Dicke model of 10 + 50 qubits

Qubits with Pauli matrices X, Y, Z form groups of N = 10 and 50, and Σₛ sums over group s. They couple to an untruncated mode through q = a + a† and yₛ = ΣₛXᵢ/√Nₛ. In units of a's quantum,
H = a†a + 0.25Σ₁Zᵢ + Σ₂Zᵢ + 0.4qy₁ + 0.6qy₂.
Enclose the ground energy E over all spin sectors, and ⟨q²⟩.

Bounds are rounded outwards (lower ones down, upper ones up), and product states' energies are rounded up. Gaps come from the printed numbers.

With |A|² = A†A, a†a = |a − a†|²/4 + q²/4 − 1/2, so the commuting coordinates x = (q, y₁, y₂) have the potential xᵀKx/4, with K = [1, 0.8, 1.2; 0.8, 0, 0; 1.2, 0, 0]. The qubits' splittings are Δ = 0.5, 2. If each group were an oscillator (Holstein–Primakoff), the squared frequencies would be the eigenvalues of diag(1, 0.5, 2)(K + diag(0, 0.5, 2)), so z³ − 5.25z² + 2.05z + 1 = 0 and z ≈ −0.279, 0.752, 4.78. A negative root means that ⟨X⟩ = 0 is unstable at large N, so there is no estimate. A product state with ⟨X⟩ = 0.957, 0.485, and each mode in its best Gaussian state, gives E ≤ −55.132. Ritz's method on 5456 permutation-symmetric states about it gives E ≤ −55.241, a gain of C ≈ 0.109.

From below, subtract |A|²/4 for one operator A on each mode and each qubit, as if the ground state were a Gaussian in x.
For a: A = (a − a†) + 0.807q + 1.182y₁ + 0.49y₂. Its commutator leaves (0.807 − 1)/2 = −0.0965.
For a qubit of group 1: A = −icY + 1.313(X − y₁/√10) + (0.161q + 0.414y₁ − 0.046y₂)/√10. Its own X has the weight 1.313 + (0.414 − 1.313)/10 = 1.2231, so c = 0.5/1.2231 ≈ 0.40880 makes the commutator supply 0.25Z. In the sum over the group, Σ(X − y/√N)² = N − y² and its cross terms cancel, so the group costs 10(c² + 1.313²)/4 ≤ 4.728.
For a qubit of group 2: A = −icY + 1.514(X − y₂/√50) + (0.567q − 0.391y₁ + 1.431y₂)/√50. Its own X has the weight 1.514 + (1.431 − 1.514)/50 = 1.51234, so c = 2/1.51234 ≈ 1.32245, and the cost is 50(c² + 1.514²)/4 ≤ 50.514.
Let W's rows be the linear forms in x that end each A. What is left of K is
K + diag(0, 1.313², 1.514²) − WᵀW = [0.001341, 0.001169, 0.000599; 0.001169, 0.002568, −0.000615; 0.000599, −0.000615, 0.002219].
That is positive semidefinite, with the nonzero pivots 0.0013, 0.0015, 0.0011, so E ≥ −0.0965 − 4.728 − 50.514 = −55.3385.

With more digits, and with parts of W left out:
restriction | lower bound | gap/C | time
no x in the mode's A (adiabatic) | −55.633 | 3.6 | 20 ms
W diagonal | −56.576 | 12 | 20 ms
no q in the qubits' A | −55.555 | 2.9 | 10 ms
no y in the mode's A | −55.627 | 3.5 | 10 ms
no restriction | −55.332 | 0.83 | 10 ms

Re-optimized squares give H + 0.01q² ≥ −54.931 and H − 0.01q² ≥ −55.803. Subtracting E ≤ −55.241 and dividing shows 31 ≤ ⟨q²⟩ ≤ 56.2 in the ground state, where a's vacuum has 1.

With one thing changed, and C taken afresh in each row:
change | product state's ⟨X⟩ | its energy | oscillator estimate | E | gap/C
mode–qubit couplings × 0.25 | 0, 0 | −52.5000000 | −52.5147075 | [−52.5146916, −52.5146879] | 2.5e-4
× 0.5 | 0, 0 | −52.50000 | −52.56782 | [−52.56729, −52.56714] | 0.0022
× 0.75 | 0.558, 0.112 | −52.544 | unstable | [−52.763, −52.742] | 0.11
× 1.5 | 0.996, 0.887 | −80.082 | unstable | [−80.235, −80.117] | 3.4
× 2 | 0.999, 0.964 | −128.048 | unstable | [−128.158, −128.061] | 7.5
each N × 4 | 0.957, 0.485 | −220.528 | unstable | [−220.724, −220.636] | 0.81
each N × 20 | 0.957, 0.485 | −1102.641 | unstable | [−1102.836, −1102.749] | 0.81